A dilute two-dimensional Bose gas with four repulsive steps

Spinless bosons fill the plane, with ħ = mass = 1 and a pair potential v(r) that is 100 up to r = 0.2, 25 up to r = 0.5, 4 up to r = 0.6, 2.25 up to r = 1 and 0 beyond. We bound the ground-state energy per particle, e, in the thermodynamic limit, at the densities n = 0.002, n = 0.000005, n = 10⁻²³ and n = 5×10⁻⁵⁹.

Bounds on e are rounded outwards (lower ones down, upper ones up), and the gaps between them come from the printed numbers. Each k² is rounded down.

Solve ∇²f = vf outwards, with I₀(κr) and K₀(κr), κ = √v: κ = 10 gives f′/f = 6.978 at r = 0.2, κ = 5 gives f′/f = 4.015 at r = 0.5, κ = 2 gives f′/f = 2.729 at r = 0.6 and κ = 1.5 gives f′/f = 1.351 at r = 1. Matching ln(r/a) gives the scattering length a = exp(−1/1.351) = 0.4770. Energies marked * are in units of the dilute limit, 2πn/|ln na²|.

Dyson's lemma. If −∇²f + vf = k²f has f > 0 and f′ ≥ 0 up to R, then integrating along rays in the other particles' Voronoi cells gives H ≥ k²X/2, where X counts the particles with a neighbour within R. The others form a packing, so their share is at most 2/(√3 nR²) (Thue), and e ≥ k²(1 − share)/2.

From above, take such an f with f′(b) just above 0, scaled to 1 from b on. Its product over pairs has e = (n/2)∫g(v − ½∇²ln f) (Jackson–Feenberg). The bracket is nonnegative, and as f ≤ 1 the pair distribution obeys g ≤ f²/(1 − h)², with h = n∫(1 − f²). So e ≤ e₂/(1 − h)², where e₂ = (n/2)∫(f′² + vf²).

Quantity | n = 0.002 | n = 0.000005 | n = 10⁻²³ | n = 5×10⁻⁵⁹
na² | 0.000455 | 1.14×10⁻⁶ | 2.28×10⁻²⁴ | 1.14×10⁻⁵⁹
R | 33 | 690 | 4.7×10¹¹ | 2.1×10²⁹
k² | 0.00052 | 6.41×10⁻⁷ | 3.36×10⁻²⁵ | 6.71×10⁻⁶¹
packed share | 0.530 | 0.4851 | 0.523 | 0.5237
e* ≥ | 0.0748 | 0.0718 | 0.0694 | 0.0690
b | 10 | 200 | 1.5×10¹¹ | 6×10²⁸
h | 0.10748 | 0.05377 | 0.0135 | 0.00424
e₂* | 1.35288 | 1.17701 | 1.0377 | 1.0166
e* ≤ | 1.6984 | 1.3146 | 1.0663 | 1.0253

Cells (Lieb–Yngvason). In Neumann cells of side ℓ, keep a share η of the kinetic energy, with gap Δ = ηπ²/(2ℓ²), and turn the rest into UX, with U = (1 − η)k²/2. In the constant state |0⟩ of p particles, let q be the chance that a pair is within R, and q₀ ≤ 1 its value without walls. Then ⟨X⟩ ≥ x = p(q/q₀)(1 − (1 − q₀)^(p−1)), and counting pairs gives ⟨X²⟩/⟨X⟩ ≤ w = min(p, p(p − 1)q[2 + (p − 2)(4q₀ + (p − 3)q)]/x). Since X ≥ X|0⟩⟨0|X/⟨X⟩, the cell's energy Eₚ is at least the smaller root of E² − (Δ + Uw)E + ΔUx, and E₁ = 0. If Eₚ ≥ μp − c up to a p at which Eₚ ≥ μp, superadditivity extends that to all p, and e ≥ μ − c/(nℓ²). The tables show a few p, and their x, w and Eₚ* use unrounded inputs.

n = 0.002: ℓ = 31, R = 11, k² = 0.00674 and η = 0.63 give Δ* = 1.98, U* = 0.764 and q = 0.2843. Take μ* = 0.1996.
p | 2 | 3 | 4
x | 0.5687 | 1.369 | 2.240
w | 2.000 | 3.000 | 4.000
Eₚ* | 0.2653 | 0.5574 | 0.8002
Eₚ* − μ*p | −0.1339 | −0.0414 | 0.0018
The worst of all p ≤ 4 is p = 1, so e* ≥ 0.1996 − 0.1996/1.922, which certifies 0.0957.

n = 0.000005: ℓ = 630, R = 200, k² = 0.0000094 and η = 0.59 give Δ* = 3.20, U* = 0.840 and q = 0.2364. Take μ* = 0.25616.
p | 2 | 3 | 5
x | 0.4727 | 1.194 | 2.919
w | 2.000 | 3.000 | 5.000
Eₚ* | 0.27578 | 0.62989 | 1.2811
Eₚ* − μ*p | −0.23654 | −0.13859 | 0.0003
The worst of all p ≤ 5 is p = 1, so e* ≥ 0.25616 − 0.25616/1.9845, which certifies 0.127.

n = 10⁻²³: ℓ = 4.7×10¹¹, R = 1.6×10¹¹, k² = 3.02×10⁻²⁴ and η = 0.3 give Δ* = 5.81, U* = 0.916 and q = 0.2656. Take μ* = 0.3864.
p | 2 | 4 | 6
x | 0.5312 | 2.168 | 3.922
w | 2.000 | 4.000 | 6.000
Eₚ* | 0.3897 | 1.434 | 2.323
Eₚ* − μ*p | −0.3831 | −0.1116 | 0.0046
The worst of all p ≤ 6 is p = 1, so e* ≥ 0.3864 − 0.3864/2.209, which certifies 0.211.

n = 5×10⁻⁵⁹: ℓ = 2.3×10²⁹, R = 5.9×10²⁸, k² = 8.67×10⁻⁶⁰ and η = 0.3 give Δ* = 12.1, U* = 1.31 and q = 0.1639. Take μ* = 0.5616.
p | 2 | 6 | 9
x | 0.3278 | 3.262 | 6.016
w | 2.000 | 6.000 | 9.000
Eₚ* | 0.3620 | 3.060 | 5.065
Eₚ* − μ*p | −0.7612 | −0.3096 | 0.0106
The worst of all p ≤ 9 is p = 2, so e* ≥ 0.5616 − 0.7612/2.645, which certifies 0.273.

Result | n = 0.002 | n = 0.000005 | n = 10⁻²³ | n = 5×10⁻⁵⁹
e* ≥, cells reoptimized for Temple's Ux(Δ − Uw)/(Δ − Ux) | 0.0778 | 0.0865 | 0.188 | 0.246
best gap/upper bound | 94% | 90% | 80% | 73%